Is there a gap in a four-state chain with the moves 03 ↔ 21 and 13 ↔ 22?

Each site of an infinite chain has the states |0⟩, |1⟩, |2⟩, |3⟩, and H = Σhᵢ, where hᵢ acts on 2 consecutive sites as 3P₁ + 2P₂ + P₃, with orthogonal projectors on
P₁: 2|03⟩ − |21⟩
P₂: 2|13⟩ − |22⟩
P₃: the span of |12⟩, |20⟩, |33⟩
Bound Δ, the infimum of the positive spectrum over all finite defects and domain walls between zero-energy states.

All bounds are rounded outwards (lower ones down, upper ones up). The percentage width comes from the printed bounds, as does the percentage after “at least”, which is rounded down.

The moves conserve the count N(1) + 2N(2) + 3N(3). Up to period 3, the repeating patterns on which no term acts are 0, 1, 01, 23, 001, 011 and 023.

Upper bounds. H maps a finite defect in such patterns only to other shapes and positions of it, and any positive level among these is at least Δ. A search of thousands of defects for low levels gave these examples:
- …000 13 000… and …000 22 000… form a closed class, which stays in place. On it 5H = [[8,−4], [−4,7]]. Here the lowest level is (15 − √65)/10 ≤ 0.6938.
- …000 133 000… and …000 223 000… form a closed class, which stays in place. On it 5H = [[13,−4], [−4,2]]. Here the lowest level is (15 − √185)/10 ≤ 0.1399.
- …000 13 111…, …000 22 111… and …000 203 111… form a closed class, which stays in place. On it 5H = [[8,−4,0], [−4,5,−6], [0,−6,17]]. Here the lowest level is at most 0.125985, a root of 25x³ − 150x² + 209x − 24.

On 3 sites, h₁+h₂ splits the strings on which it acts into connected classes:
003 021 (and 3 more with this spectrum): [[12,−6], [−6,3]]/5, eigenvalues 0, 3
012 (and 12 more with this spectrum): 1
013 022 (and 1 more with this spectrum): [[8,−4], [−4,2]]/5, eigenvalues 0, 2
032 212 (and 1 more with this spectrum): [[12,−6], [−6,8]]/5, characteristic polynomial 5x² − 20x + 12, eigenvalues (10 − 2√10)/5, (10 + 2√10)/5
033 132 213 222: [[17,0,−6,0], [0,8,0,−4], [−6,0,11,−4], [0,−4,−4,4]]/5, characteristic polynomial 125x⁴ − 1000x³ + 2435x² − 1860x + 48, eigenvalues 0.0267, 1.51, 2.26, 4.20
113 122 (and 1 more with this spectrum): [[8,−4], [−4,7]]/5, characteristic polynomial 5x² − 15x + 8, eigenvalues (15 − √65)/10, (15 + √65)/10
120 (and 1 more with this spectrum): 2
131 203 221: [[8,0,−4], [0,17,−6], [−4,−6,5]]/5, characteristic polynomial 25x³ − 150x² + 209x − 24, eigenvalues 0.126, 1.93, 3.94
133 223: [[13,−4], [−4,2]]/5, characteristic polynomial 5x² − 15x + 2, eigenvalues (15 − √185)/10, (15 + √185)/10

Lower bounds. Let εₘ be the least nonzero level of m consecutive terms with open ends. Terms more than 1 apart commute, so their products are ≥ 0, and ‖h‖ ≤ 3. Squaring the block and adding its translates, as Knabe did, then gives Δ ≥ (mεₘ − 3)/(m − 1), which no length below makes positive. More flexibly, a semidefinite program makes Σᵢⱼhᵢhⱼ/(m − |i − j|) − γΣhᵢ/m + Y⊗1 − 1⊗Y ≥ 0 on the block, where Y acts on the excited states of m − 1 terms, within each class of strings that they connect. Over all translates Y cancels and only distant products are missing, so H² ≥ γH and Δ ≥ γ.
m | largest matrix | εₘ ≥ | in the class of | unknowns in Y | γ | seconds
2 | 4 | 0.0267 | 033 | 5 | fails (≈ −0.81) | 0.02
3 | 7 | 0.0267 | 0033 | 52 | 0.102 | 0.2
4 | 13 | 0.0267 | 00033 | 321 | 0.125984 | 1
5 | 24 | 0.0267 | 000033 | – | not run | 0.2

What mattered at m = 4. Each version of that inequality is limited by a worst block state (uncertified), whose products at distance 0, 1, … add up to about the best γ, in units of its energy. With Y = 0 it has ≈0, ≈0, 32, 68% of its energy on successive terms (averaged over degenerate states), whereas Y forces equal shares.
version | % of its energy in the leading parts of h | products by distance | γ
Y = 0 | P₃: 58, P₁: 32, P₂: 10 | 1.731, −2.250, ≈0, ≈0 | none
no products beyond distance 1 | P₃: 68, P₁: 29, P₂: 3 | 1.617, −2.064 | none
full | P₃: 75, P₁: 24, P₂: 1 | 1.491, −1.365, ≈0, ≈0 | 0.125984

So 0.125984 ≤ Δ ≤ 0.125985, a width of under 0.001% of the upper bound. The level ε₅ ≤ 0.0268, with ≈0, ≈0, ≈0, 27, 73% of its energy on successive terms (averaged over its degenerate states), lies at least 78% below Δ: the ends put it inside the bulk gap.